Three-index inequalities that P, Q and G leave violated

Example 1: the germyl radical, in 6-31G

The germyl radical (GeH₃, SMILES [GeH3]). Its nuclei are fixed at these points, in Å:
Ge 0 0.057 0
H2 −0.694 −0.612 −1.202
H3 1.388 −0.612 0
H4 −0.694 −0.612 1.202
We keep 7 electrons in 19 localized ROHF/6-31G orbitals of the doublet, and freeze 28 core electrons. Filled in Hartree–Fock: 1 = σ(Ge–H2), 2 = σ(Ge–H3), 3 = σ(Ge–H4). Half filled: 4 = sp(Ge). Empty: 5 = σ*(Ge–H2), 6 = σ*(Ge–H3), 7 = σ*(Ge–H4). Outer (empty, and beyond the valence shells): 8–16 = s, px, py, pz, dxy, dyz, dz², dxz, dx²−y² on Ge; 17 = s on H2; 18 = s on H3; 19 = s on H4.

H is the Hamiltonian in these orbitals, defined by its integrals rounded to doubles, and E₀ is its lowest doublet energy, in this finite basis and not the continuum. Energies are in millihartree, measured from the Hartree–Fock energy, rounded to −2076.70238 hartree. Hartree–Fock means the solution that our iterations reach, which need not be the lowest. Bounds are proved, rounding errors included, and other numbers are only computed. The bounds are rounded outwards, and the windows between them come from the printed numbers. A solve can stop short of its optimum, usually by under 0.1 millihartree, so two solves of the same program can differ slightly. Where a solve falls just short of another with the same or fewer conditions, we may give the higher bound for both.

A lower bound L comes from a semidefinite program that writes H − L as a sum of squares, plus terms that vanish at this electron number and spin. The P, Q and G conditions supply the squares O†O in which O is a sum of terms a_p a_q (P), of terms a†_p a†_q (Q), or of terms a†_p a_q and a constant (G). The T2′ condition supplies (C + u)†(C + u) + (C + v)(C + v)†, whose three-body parts cancel. Here C is a sum of cubic terms a†_p a_q a_r, and u and v are sums of single annihilators. The T1 condition supplies C†C + CC† with C a sum of terms a_p a_q a_r. We take the state with S_z = S, and call cubic terms doublet or quartet as they change S_z by ½ or 3/2. The quartet part of T2′ has no u or v, so it is plain T2. The dual program minimizes the energy over one- and two-electron density matrices that give the vanishing terms a zero mean and no allowed square a negative one. No real state need have these relaxed density matrices. A square's mean is a quadratic form in its coefficients, so each condition says that this form's matrix has no negative eigenvalue. To write it, we normal-order the terms with respect to Hartree–Fock, and count distinct products of spin-orbital operators as orthonormal.

An upper bound comes from a trial state, for which we try two or more choices of orbitals and starting point, suggested by a rough solve with the whole T2′ doublet, and keep the most promising. Apart from the bound, we compute the state's second-order perturbation correction, from a random sample of its terms if there are too many to sum.

A selected-CI trial state of about 200,000 determinants in localized orbitals gives E₀ ≤ −70.19, and second-order perturbation theory would lower its energy by 0.01. P, Q and G give E₀ ≥ −84.11, so the window between the bounds is 13.92 wide.

We show by hand that no state has the relaxed density matrices of P, Q and G. Any C that is cubic in creators and annihilators has {C†, C} = C†C + CC† ≥ 0, and this anticommutator is at most a two-electron operator. To find short C that violate it, we take the terms that weigh most in the lowest eigenvectors of the T1 and T2 matrices, up to 900 for each spin and symmetry, and run a beam search over sums of up to four of them. Here are a few, picked for both violation and variety, with their coefficients rounded to integers. Spin orbitals are written as an orbital's number and a spin, n is a†a, and means are in thousandths. Everything is real, so ⟨{B†, A}⟩ = ⟨{A†, B}⟩.

Inequality 1 is of type T1, on 2 = σ(Ge–H3), 3 = σ(Ge–H4), 4 = sp(Ge), 6 = σ*(Ge–H3) and 7 = σ*(Ge–H4).
Let A = a7↑ a4↑ a3↑ and B = a6↑ a4↑ a2↑.
{A†, A} = 1 − n3↑ − n4↑ − n7↑ + n3↑ n4↑ + n3↑ n7↑ + n4↑ n7↑
{B†, B} = 1 − n2↑ − n4↑ − n6↑ + n2↑ n4↑ + n2↑ n6↑ + n4↑ n6↑
{A†, B} = a†3↑ a†7↑ a6↑ a2↑
operator | trial state | relaxed
n3↑ | 983.67 | 980.18
n4↑ | 989.96 | 982.20
n7↑ | 15.52 | 19.69
n3↑ n4↑ | 974.28 | 969.59
n3↑ n7↑ | 3.36 | 2.72
n4↑ n7↑ | 13.20 | 10.10
a†3↑ a†7↑ a6↑ a2↑ | −0.33 | −0.96
n2↑ | 983.67 | 980.18
n6↑ | 15.52 | 19.69
n2↑ n4↑ | 974.28 | 969.59
n2↑ n6↑ | 3.36 | 2.72
n4↑ n6↑ | 13.20 | 10.10
At the relaxed density matrices:
⟨{A†, A}⟩ = 1000 − 980.18 − 982.20 − 19.69 + 969.59 + 2.72 + 10.10 = 0.34
⟨{B†, B}⟩ = 1000 − 980.18 − 982.20 − 19.69 + 969.59 + 2.72 + 10.10 = 0.34
⟨{A†, B}⟩ = −0.96
Take C = A + B. Then ⟨{C†, C}⟩ = 0.34 + 0.34 − 2·0.96 = −1.24.
That is negative, where the trial state gives 2.72. Imposing T1 on these triples of orbitals, with every choice of spins, raises the lower bound by less than 0.01.

Inequality 2 is of type T2, on 2 = σ(Ge–H3), 3 = σ(Ge–H4), 4 = sp(Ge), 5 = σ*(Ge–H2) and 7 = σ*(Ge–H4).
Let A = a†5↑ a7↑ a3↑, B = a†5↑ a7↑ a2↑ and D = a†5↑ a7↑ a4↑.
{A†, A} = n5↑ − n3↑ n5↑ + n3↑ n7↑ − n5↑ n7↑
{B†, B} = n5↑ − n2↑ n5↑ + n2↑ n7↑ − n5↑ n7↑
{D†, D} = n5↑ − n4↑ n5↑ + n4↑ n7↑ − n5↑ n7↑
{A†, B} = −n5↑ a†3↑ a2↑ + n7↑ a†3↑ a2↑
{A†, D} = −n5↑ a†3↑ a4↑ + n7↑ a†3↑ a4↑
{B†, D} = −n5↑ a†2↑ a4↑ + n7↑ a†2↑ a4↑
operator | trial state | relaxed
n5↑ | 15.52 | 19.69
n3↑ n5↑ | 14.36 | 12.39
n3↑ n7↑ | 3.36 | 2.72
n5↑ n7↑ | 0.38 | 8.93
n5↑ a†3↑ a2↑ | −0.40 | −0.78
n7↑ a†3↑ a2↑ | 1.79 | 2.50
n5↑ a†3↑ a4↑ | −0.61 | −1.73
n7↑ a†3↑ a4↑ | 2.44 | 1.43
n2↑ n5↑ | 14.36 | 12.39
n2↑ n7↑ | 14.36 | 12.39
n5↑ a†2↑ a4↑ | −0.61 | −1.73
n7↑ a†2↑ a4↑ | −0.61 | −1.73
n4↑ n5↑ | 13.20 | 10.10
n4↑ n7↑ | 13.20 | 10.10
At the relaxed density matrices:
⟨{A†, A}⟩ = 19.69 − 12.39 + 2.72 − 8.93 = 1.09
⟨{B†, B}⟩ = 19.69 − 12.39 + 12.39 − 8.93 = 10.76
⟨{D†, D}⟩ = 19.69 − 10.10 + 10.10 − 8.93 = 10.76
⟨{A†, B}⟩ = 0.78 + 2.50 = 3.28
⟨{A†, D}⟩ = 1.73 + 1.43 = 3.16
⟨{B†, D}⟩ = 1.73 − 1.73 = 0.00
Take C = 3A − B − D. Then ⟨{C†, C}⟩ = 9·1.09 + 10.76 + 10.76 − 6·3.28 − 6·3.16 + 2·0.00 = −7.31.
That is negative, where the trial state gives 36.10. Imposing T2′ on these triples of orbitals, with every choice of spins and any u and v, raises the lower bound by less than 0.01.

Inequality 3 is of type T2, on 1 = σ(Ge–H2), 2 = σ(Ge–H3), 3 = σ(Ge–H4), 5 = σ*(Ge–H2), 6 = σ*(Ge–H3) and 7 = σ*(Ge–H4).
Let A = a†6↓ a7↑ a3↑, B = a†6↓ a5↑ a1↑ and D = a†6↓ a6↑ a2↑.
{A†, A} = n6↓ + n3↑ n7↑ − n3↑ n6↓ − n6↓ n7↑
{B†, B} = n6↓ + n1↑ n5↑ − n1↑ n6↓ − n5↑ n6↓
{D†, D} = n6↓ + n2↑ n6↑ − n2↑ n6↓ − n6↑ n6↓
{A†, B} = a†3↑ a†7↑ a5↑ a1↑
{A†, D} = a†3↑ a†7↑ a6↑ a2↑
{B†, D} = a†1↑ a†5↑ a6↑ a2↑
operator | trial state | relaxed
n6↓ | 12.74 | 15.89
n3↑ n7↑ | 3.36 | 2.72
n3↑ n6↓ | 12.02 | 10.73
n6↓ n7↑ | 0.54 | 6.51
a†3↑ a†7↑ a5↑ a1↑ | −0.33 | −0.96
a†3↑ a†7↑ a6↑ a2↑ | −0.33 | −0.96
n1↑ n5↑ | 3.36 | 2.72
n1↑ n6↓ | 12.02 | 10.73
n5↑ n6↓ | 0.54 | 6.51
a†1↑ a†5↑ a6↑ a2↑ | −0.33 | −0.97
n2↑ n6↑ | 3.36 | 2.72
n2↑ n6↓ | 2.99 | 2.27
n6↑ n6↓ | 10.95 | 14.95
At the relaxed density matrices:
⟨{A†, A}⟩ = 15.89 + 2.72 − 10.73 − 6.51 = 1.37
⟨{B†, B}⟩ = 15.89 + 2.72 − 10.73 − 6.51 = 1.37
⟨{D†, D}⟩ = 15.89 + 2.72 − 2.27 − 14.95 = 1.39
⟨{A†, B}⟩ = −0.96
⟨{A†, D}⟩ = −0.96
⟨{B†, D}⟩ = −0.97
Take C = A + B + D. Then ⟨{C†, C}⟩ = 1.37 + 1.37 + 1.39 − 2·0.96 − 2·0.96 − 2·0.97 = −1.65.
That is negative, where the trial state gives 7.26. Imposing T2′ on these triples of orbitals, with every choice of spins and any u and v, raises the lower bound by 0.02.

Inequality 4 is of type T1, on 1 = σ(Ge–H2), 2 = σ(Ge–H3), 3 = σ(Ge–H4), 4 = sp(Ge), 5 = σ*(Ge–H2), 6 = σ*(Ge–H3) and 7 = σ*(Ge–H4).
Let A = a5↑ a1↑ a2↓, B = a5↑ a1↑ a3↓, D = a7↑ a5↑ a4↓ and F = a6↑ a5↑ a4↓.
{A†, A} = 1 − n1↑ − n5↑ − n2↓ + n1↑ n5↑ + n1↑ n2↓ + n2↓ n5↑
{B†, B} = 1 − n1↑ − n5↑ − n3↓ + n1↑ n5↑ + n1↑ n3↓ + n3↓ n5↑
{D†, D} = 1 − n5↑ − n7↑ − n4↓ + n5↑ n7↑ + n4↓ n5↑ + n4↓ n7↑
{F†, F} = 1 − n5↑ − n6↑ − n4↓ + n5↑ n6↑ + n4↓ n5↑ + n4↓ n6↑
{A†, B} = −a†2↓ a3↓ + n1↑ a†2↓ a3↓ + n5↑ a†2↓ a3↓
{A†, D} = −a†1↑ a†2↓ a4↓ a7↑
{A†, F} = −a†1↑ a†2↓ a4↓ a6↑
{B†, D} = −a†1↑ a†3↓ a4↓ a7↑
{B†, F} = −a†1↑ a†3↓ a4↓ a6↑
{D†, F} = −a†7↑ a6↑ + n5↑ a†7↑ a6↑ + n4↓ a†7↑ a6↑
operator | trial state | relaxed
n1↑ | 983.67 | 980.18
n5↑ | 15.52 | 19.69
n2↓ | 981.53 | 975.27
n1↑ n5↑ | 3.36 | 2.72
n1↑ n2↓ | 966.53 | 964.24
n2↓ n5↑ | 14.33 | 9.71
a†2↓ a3↓ | 2.60 | 2.99
n1↑ a†2↓ a3↓ | 2.64 | 2.40
n5↑ a†2↓ a3↓ | −0.52 | −0.40
a†1↑ a†2↓ a4↓ a7↑ | 5.88 | 21.28
a†1↑ a†2↓ a4↓ a6↑ | 8.09 | 21.15
n3↓ | 981.53 | 975.27
n1↑ n3↓ | 966.53 | 964.24
n3↓ n5↑ | 14.33 | 9.71
a†1↑ a†3↓ a4↓ a7↑ | 8.09 | 21.15
a†1↑ a†3↓ a4↓ a6↑ | 5.88 | 21.29
n7↑ | 15.52 | 19.69
n4↓ | 8.67 | 15.45
n5↑ n7↑ | 0.38 | 8.93
n4↓ n5↑ | 2.43 | 7.82
n4↓ n7↑ | 2.43 | 7.82
a†7↑ a6↑ | −0.56 | −0.44
n5↑ a†7↑ a6↑ | −0.01 | 0.52
n4↓ a†7↑ a6↑ | −0.34 | 0.12
n6↑ | 15.52 | 19.69
n5↑ n6↑ | 0.38 | 8.92
n4↓ n6↑ | 2.43 | 7.82
At the relaxed density matrices:
⟨{A†, A}⟩ = 1000 − 980.18 − 19.69 − 975.27 + 2.72 + 964.24 + 9.71 = 1.53
⟨{B†, B}⟩ = 1000 − 980.18 − 19.69 − 975.27 + 2.72 + 964.24 + 9.71 = 1.53
⟨{D†, D}⟩ = 1000 − 19.69 − 19.69 − 15.45 + 8.93 + 7.82 + 7.82 = 969.74
⟨{F†, F}⟩ = 1000 − 19.69 − 19.69 − 15.45 + 8.92 + 7.82 + 7.82 = 969.73
⟨{A†, B}⟩ = −2.99 + 2.40 − 0.40 = −0.99
⟨{A†, D}⟩ = −21.28
⟨{A†, F}⟩ = −21.15
⟨{B†, D}⟩ = −21.15
⟨{B†, F}⟩ = −21.29
⟨{D†, F}⟩ = 0.44 + 0.52 + 0.12 = 1.08
Take C = 20A + 20B + D + F. Then ⟨{C†, C}⟩ = 400·1.53 + 400·1.53 + 969.74 + 969.73 − 800·0.99 − 40·21.28 − 40·21.15 − 40·21.15 − 40·21.29 + 2·1.08 = −1021.17.
That is negative, where the trial state gives 3229.88. Imposing T1 on these triples of orbitals, with every choice of spins, raises the lower bound by 0.02.

Now we try longer operators. For each condition below we find the lowest eigenvector of its whole matrix at the relaxed density matrices of P, Q and G. We rank its cubic terms by their squared coefficient times their diagonal element's height above that eigenvalue. We take the highest, with every choice of spins on the same orbitals, and impose the condition on those alone, with any u and v for T2′. The eigenvalues are those of that smaller matrix, in thousandths. A negative eigenvalue is a violation, and any above −0.05 is shown as 0.

T1 doublet:
cubic terms | lowest eigenvalue | fifth | E₀ ≥ | gain
46 | −5.3 | 0 | −83.96 | 0.15
112 | −9.4 | −1.7 | −83.47 | 0.64
352 | −11.5 | −6.0 | −82.05 | 2.06
958 | −12.2 | −7.8 | −80.48 | 3.63
2778 | −12.3 | −9.9 | −78.90 | 5.21
6498 (all) | −12.3 | −10.2 | −77.49 | 6.62

T1 quartet:
cubic terms | lowest eigenvalue | fifth | E₀ ≥ | gain
20 | −2.6 | 0 | −84.05 | 0.06
60 | −3.0 | −0.4 | −83.88 | 0.23
200 | −3.2 | −1.1 | −83.72 | 0.39
600 | −3.2 | −1.5 | −83.63 | 0.48
1938 (all) | −3.2 | −1.9 | −83.56 | 0.55

T2 quartet:
cubic terms | lowest eigenvalue | fifth | E₀ ≥ | gain
20 | 0 | 0 | −84.11 | 0.00
60 | −8.6 | 0 | −83.59 | 0.52
200 | −10.4 | −2.9 | −83.03 | 1.08
600 | −11.0 | −6.4 | −81.82 | 2.29
2000 | −11.1 | −7.6 | −79.06 | 5.05
6498 (all) | −11.1 | −9.5 | −76.93 | 7.18

T2′ doublet:
cubic terms | lowest eigenvalue | fifth | E₀ ≥ | gain
48 | 0 | 0 | −84.11 | 0.00
138 | −9.6 | −2.4 | −83.46 | 0.65
438 | −18.2 | −9.8 | −80.93 | 3.18
1094 | −22.2 | −14.7 | −77.16 | 6.95
3312 | −23.6 | −16.9 | −73.51 | 10.60
8462 | −23.8 | −18.3 | −71.32 | 12.79
20216 (all) | −23.8 | −18.6 | −70.46 | 13.65

Example 2: OF at 1.14 Å (doublet), in 6-31G

The definitions and methods carry over from above, with every symbol now referring to this example.

OF, with its nuclei 1.14 Å apart along z. We keep 13 electrons in 16 localized ROHF/6-31G orbitals of the doublet, and freeze 4 core electrons. Filled in Hartree–Fock: 1 = s(O), 2 = px(O), 3 = σ(O–F), 4 = πy(O–F), 5 = s(F), 6 = px(F). Half filled: 7 = πy*(O–F). Empty: 8 = σ*(O–F). Outer (empty, and beyond the valence shells): 9–12 = s, px, py, pz on O; 13–16 = s, px, py, pz on F.

Energies are in millihartree, measured from the Hartree–Fock energy, rounded to −174.00678 hartree.

A selected-CI trial state of about 500,000 determinants in localized orbitals gives E₀ ≤ −218.6, and second-order perturbation theory would lower its energy by 0.05. P, Q and G give E₀ ≥ −267.2, so the window between the bounds is 48.6 wide.

Inequality 1 is of type T1, on 4 = πy(O–F), 7 = πy*(O–F) and 15 = outer py(F).
Let C = a15↓ a7↓ a4↓.
{C†, C} = 1 − n4↓ − n7↓ − n15↓ + n4↓ n7↓ + n4↓ n15↓ + n7↓ n15↓
operator | trial state | relaxed
n4↓ | 970.2 | 978.5
n7↓ | 25.4 | 504.6
n15↓ | 4.8 | 7.0
n4↓ n7↓ | 2.0 | 484.7
n4↓ n15↓ | 0.4 | 0.4
n7↓ n15↓ | 0.0 | 0.9
At the relaxed density matrices:
⟨{C†, C}⟩ = 1000 − 978.5 − 504.6 − 7.0 + 484.7 + 0.4 + 0.9 = −4.1
That is negative, where the trial state gives 2.0. Imposing T1 on this triple of orbitals, with every choice of spins, raises the lower bound by 0.16.

Inequality 2 is of type T1, on 2 = px(O), 6 = px(F) and 14 = outer px(F).
Let C = a14↓ a6↓ a2↓.
{C†, C} = 1 − n2↓ − n6↓ − n14↓ + n2↓ n6↓ + n2↓ n14↓ + n6↓ n14↓
operator | trial state | relaxed
n2↓ | 990.4 | 605.4
n6↓ | 992.8 | 878.2
n14↓ | 6.8 | 7.2
n2↓ n6↓ | 983.3 | 485.8
n2↓ n14↓ | 6.4 | 0.9
n6↓ n14↓ | 0.6 | 0.2
At the relaxed density matrices:
⟨{C†, C}⟩ = 1000 − 605.4 − 878.2 − 7.2 + 485.8 + 0.9 + 0.2 = −3.9
That is negative, where the trial state gives 0.3. Imposing T1 on this triple of orbitals, with every choice of spins, raises the lower bound by 0.13.

Inequality 3 is of type T1, on 4 = πy(O–F), 7 = πy*(O–F) and 15 = outer py(F).
Let A = a7↓ a4↓ a15↑ and B = a15↓ a7↓ a4↑.
{A†, A} = 1 − n15↑ − n4↓ − n7↓ + n4↓ n15↑ + n7↓ n15↑ + n4↓ n7↓
{B†, B} = 1 − n4↑ − n7↓ − n15↓ + n4↑ n7↓ + n4↑ n15↓ + n7↓ n15↓
{A†, B} = −a†15↑ a†4↓ a15↓ a4↑
operator | trial state | relaxed
n15↑ | 7.2 | 8.7
n4↓ | 970.2 | 978.5
n7↓ | 25.4 | 504.6
n4↓ n15↑ | 4.2 | 4.1
n7↓ n15↑ | 1.4 | 3.3
n4↓ n7↓ | 2.0 | 484.7
a†15↑ a†4↓ a15↓ a4↑ | 2.5 | 2.8
n4↑ | 993.3 | 991.6
n15↓ | 4.8 | 7.0
n4↑ n7↓ | 24.3 | 500.1
n4↑ n15↓ | 3.4 | 3.7
n7↓ n15↓ | 0.0 | 0.9
At the relaxed density matrices:
⟨{A†, A}⟩ = 1000 − 8.7 − 978.5 − 504.6 + 4.1 + 3.3 + 484.7 = 0.3
⟨{B†, B}⟩ = 1000 − 991.6 − 504.6 − 7.0 + 500.1 + 3.7 + 0.9 = 1.5
⟨{A†, B}⟩ = −2.8
Take C = A + B. Then ⟨{C†, C}⟩ = 0.3 + 1.5 − 2·2.8 = −3.8.
That is negative, where the trial state gives 4.0. Imposing T1 on these triples of orbitals, with every choice of spins, raises the lower bound by 0.16.

Inequality 4 is of type T2, on 2 = px(O), 4 = πy(O–F), 6 = px(F), 14 = outer px(F) and 15 = outer py(F).
Let A = a†4↑ a6↓ a2↓ and B = a†15↑ a14↓ a2↓.
{A†, A} = n4↑ − n2↓ n4↑ − n4↑ n6↓ + n2↓ n6↓
{B†, B} = n15↑ − n2↓ n15↑ − n14↓ n15↑ + n2↓ n14↓
{A†, B} = −a†15↑ a†6↓ a14↓ a4↑
operator | trial state | relaxed
n4↑ | 993.3 | 991.6
n2↓ n4↑ | 983.9 | 602.7
n4↑ n6↓ | 987.0 | 872.8
n2↓ n6↓ | 983.3 | 485.8
a†15↑ a†6↓ a14↓ a4↑ | 3.9 | 4.1
n15↑ | 7.2 | 8.7
n2↓ n15↑ | 7.1 | 5.3
n14↓ n15↑ | 1.1 | 1.3
n2↓ n14↓ | 6.4 | 0.9
At the relaxed density matrices:
⟨{A†, A}⟩ = 991.6 − 602.7 − 872.8 + 485.8 = 1.9
⟨{B†, B}⟩ = 8.7 − 5.3 − 1.3 + 0.9 = 3.0
⟨{A†, B}⟩ = −4.1
Take C = A + B. Then ⟨{C†, C}⟩ = 1.9 + 3.0 − 2·4.1 = −3.3.
That is negative, where the trial state gives 3.3. Imposing T2′ on these triples of orbitals, with every choice of spins and any u and v, raises the lower bound by 0.03.

Inequality 5 is of type T2, on 2 = px(O), 4 = πy(O–F), 6 = px(F), 7 = πy*(O–F), 14 = outer px(F) and 15 = outer py(F).
Let A = a†4↓ a6↓ a2↓, B = a†15↓ a14↓ a2↓ and D = a†7↓ a6↓ a2↓.
{A†, A} = n4↓ − n2↓ n4↓ + n2↓ n6↓ − n4↓ n6↓
{B†, B} = n15↓ + n2↓ n14↓ − n2↓ n15↓ − n14↓ n15↓
{D†, D} = n7↓ + n2↓ n6↓ − n2↓ n7↓ − n6↓ n7↓
{A†, B} = a†6↓ a†15↓ a14↓ a4↓
{A†, D} = a†7↓ a4↓ − n2↓ a†7↓ a4↓ − n6↓ a†7↓ a4↓
{B†, D} = a†7↓ a†14↓ a15↓ a6↓
operator | trial state | relaxed
n4↓ | 970.18 | 978.49
n2↓ n4↓ | 961.39 | 595.01
n2↓ n6↓ | 983.30 | 485.82
n4↓ n6↓ | 963.99 | 860.63
a†6↓ a†15↓ a14↓ a4↓ | −4.35 | −4.97
a†7↓ a4↓ | 96.44 | 58.74
n2↓ a†7↓ a4↓ | 95.49 | 57.31
n6↓ a†7↓ a4↓ | 96.16 | 58.43
n15↓ | 4.85 | 7.05
n2↓ n14↓ | 6.43 | 0.92
n2↓ n15↓ | 4.79 | 4.75
n14↓ n15↓ | 0.46 | 0.51
a†7↓ a†14↓ a15↓ a6↓ | −0.02 | 1.61
n7↓ | 25.41 | 504.57
n2↓ n7↓ | 24.49 | 116.28
n6↓ n7↓ | 24.83 | 395.69
At the relaxed density matrices:
⟨{A†, A}⟩ = 978.49 − 595.01 + 485.82 − 860.63 = 8.67
⟨{B†, B}⟩ = 7.05 + 0.92 − 4.75 − 0.51 = 2.71
⟨{D†, D}⟩ = 504.57 + 485.82 − 116.28 − 395.69 = 478.42
⟨{A†, B}⟩ = −4.97
⟨{A†, D}⟩ = 58.74 − 57.31 − 58.43 = −57.00
⟨{B†, D}⟩ = 1.61
Take C = 8A + 7B + D. Then ⟨{C†, C}⟩ = 64·8.67 + 49·2.71 + 478.42 − 112·4.97 − 16·57.00 + 14·1.61 = −280.01.
That is negative, where the trial state gives 1042.42. Imposing T2′ on these triples of orbitals, with every choice of spins and any u and v, raises the lower bound by 0.12.

Inequality 6 is of type T1, on 2 = px(O), 6 = px(F) and 14 = outer px(F).
Let A = a6↓ a2↓ a14↑, B = a14↓ a2↓ a6↑ and D = a14↓ a6↓ a2↑.
{A†, A} = 1 − n14↑ − n2↓ − n6↓ + n2↓ n14↑ + n6↓ n14↑ + n2↓ n6↓
{B†, B} = 1 − n6↑ − n2↓ − n14↓ + n2↓ n6↑ + n6↑ n14↓ + n2↓ n14↓
{D†, D} = 1 − n2↑ − n6↓ − n14↓ + n2↑ n6↓ + n2↑ n14↓ + n6↓ n14↓
{A†, B} = a†14↑ a†6↓ a14↓ a6↑
{A†, D} = −a†14↑ a†2↓ a14↓ a2↑
{B†, D} = a†6↑ a†2↓ a6↓ a2↑
operator | trial state | relaxed
n14↑ | 6.8 | 8.4
n2↓ | 990.4 | 605.4
n6↓ | 992.8 | 878.2
n2↓ n14↑ | 6.7 | 3.0
n6↓ n14↑ | 4.6 | 4.2
n2↓ n6↓ | 983.3 | 485.8
a†14↑ a†6↓ a14↓ a6↑ | 3.9 | 3.6
a†14↑ a†2↓ a14↓ a2↑ | 0.2 | 0.8
n6↑ | 992.8 | 989.8
n14↓ | 6.8 | 7.2
n2↓ n6↑ | 983.4 | 600.9
n6↑ n14↓ | 4.5 | 3.8
n2↓ n14↓ | 6.4 | 0.9
a†6↑ a†2↓ a6↓ a2↑ | 0.1 | 1.8
n2↑ | 991.4 | 987.8
n2↑ n6↓ | 984.4 | 871.1
n2↑ n14↓ | 6.7 | 5.8
n6↓ n14↓ | 0.6 | 0.2
At the relaxed density matrices:
⟨{A†, A}⟩ = 1000 − 8.4 − 605.4 − 878.2 + 3.0 + 4.2 + 485.8 = 1.0
⟨{B†, B}⟩ = 1000 − 989.8 − 605.4 − 7.2 + 600.9 + 3.8 + 0.9 = 3.2
⟨{D†, D}⟩ = 1000 − 987.8 − 878.2 − 7.2 + 871.1 + 5.8 + 0.2 = 3.9
⟨{A†, B}⟩ = 3.6
⟨{A†, D}⟩ = −0.8
⟨{B†, D}⟩ = 1.8
Take C = 2A − 2B + D. Then ⟨{C†, C}⟩ = 4·1.0 + 4·3.2 + 3.9 − 8·3.6 − 4·0.8 − 4·1.8 = −18.5.
That is negative, where the trial state gives 3.9. Imposing T1 on these triples of orbitals, with every choice of spins, raises the lower bound by 0.13.

Inequality 7 is of type T2, on 2 = px(O), 4 = πy(O–F), 6 = px(F), 7 = πy*(O–F), 10 = outer px(O), 11 = outer py(O), 14 = outer px(F) and 15 = outer py(F).
Let A = a†6↑ a7↓ a4↓, B = a†14↑ a15↓ a7↓, D = a†2↑ a7↓ a4↓ and F = a†10↑ a11↓ a7↓.
{A†, A} = n6↑ − n4↓ n6↑ − n6↑ n7↓ + n4↓ n7↓
{B†, B} = n14↑ − n7↓ n14↑ − n14↑ n15↓ + n7↓ n15↓
{D†, D} = n2↑ − n2↑ n4↓ − n2↑ n7↓ + n4↓ n7↓
{F†, F} = n10↑ − n7↓ n10↑ − n10↑ n11↓ + n7↓ n11↓
{A†, B} = a†14↑ a†4↓ a15↓ a6↑
{A†, D} = a†2↑ a6↑ − n4↓ a†2↑ a6↑ − n7↓ a†2↑ a6↑
{A†, F} = a†10↑ a†4↓ a11↓ a6↑
{B†, D} = a†2↑ a†15↓ a4↓ a14↑
{B†, F} = −a†10↑ a†15↓ a11↓ a14↑
{D†, F} = a†10↑ a†4↓ a11↓ a2↑
operator | trial state | relaxed
n6↑ | 992.8 | 989.8
n4↓ n6↑ | 964.5 | 970.6
n6↑ n7↓ | 24.7 | 500.4
n4↓ n7↓ | 2.0 | 484.7
a†14↑ a†4↓ a15↓ a6↑ | 3.5 | 4.4
a†2↑ a6↑ | 2.0 | 3.4
n4↓ a†2↑ a6↑ | 1.6 | 4.1
n7↓ a†2↑ a6↑ | 0.4 | 2.8
a†10↑ a†4↓ a11↓ a6↑ | −0.1 | 0.3
n14↑ | 6.8 | 8.4
n7↓ n14↑ | 0.8 | 5.2
n14↑ n15↓ | 0.8 | 1.3
n7↓ n15↓ | 0.0 | 0.9
a†2↑ a†15↓ a4↓ a14↑ | −0.4 | −0.3
a†10↑ a†15↓ a11↓ a14↑ | 0.0 | 0.2
n2↑ | 991.4 | 987.8
n2↑ n4↓ | 962.6 | 971.9
n2↑ n7↓ | 24.6 | 497.1
a†10↑ a†4↓ a11↓ a2↑ | 1.5 | 1.9
n10↑ | 7.7 | 9.7
n7↓ n10↑ | 0.9 | 6.3
n10↑ n11↓ | 0.3 | 1.6
n7↓ n11↓ | 0.0 | 0.4
At the relaxed density matrices:
⟨{A†, A}⟩ = 989.8 − 970.6 − 500.4 + 484.7 = 3.5
⟨{B†, B}⟩ = 8.4 − 5.2 − 1.3 + 0.9 = 2.8
⟨{D†, D}⟩ = 987.8 − 971.9 − 497.1 + 484.7 = 3.5
⟨{F†, F}⟩ = 9.7 − 6.3 − 1.6 + 0.4 = 2.2
⟨{A†, B}⟩ = 4.4
⟨{A†, D}⟩ = 3.4 − 4.1 − 2.8 = −3.5
⟨{A†, F}⟩ = 0.3
⟨{B†, D}⟩ = −0.3
⟨{B†, F}⟩ = −0.2
⟨{D†, F}⟩ = 1.9
Take C = 2A − 2B + D − F. Then ⟨{C†, C}⟩ = 4·3.5 + 4·2.8 + 3.5 + 2.2 − 8·4.4 − 4·3.5 − 4·0.3 + 4·0.3 − 4·0.2 − 2·1.9 = −22.9.
That is negative, where the trial state gives 26.9. Imposing T2′ on these triples of orbitals, with every choice of spins and any u and v, raises the lower bound by 0.17.

Now we try longer operators.

T2 quartet:
cubic terms | lowest eigenvalue | fifth | E₀ ≥ | gain
20 | 0 | 0 | −267.2 | 0.0
60 | −4.8 | 0 | −267.2 | 0.0
200 | −6.6 | −0.6 | −267.1 | 0.1
3840 (all) | −7.0 | −4.8 | −251.7 | 15.5

T2′ doublet:
cubic terms | lowest eigenvalue | fifth | E₀ ≥ | gain
54 | −3.8 | 0 | −267.2 | 0.0
148 | −11.4 | 0 | −266.6 | 0.6
384 | −17.4 | −2.0 | −264.8 | 2.4
1046 | −20.1 | −6.0 | −259.5 | 7.7
12032 (all) | −21.0 | −15.4 | −220.3 | 46.9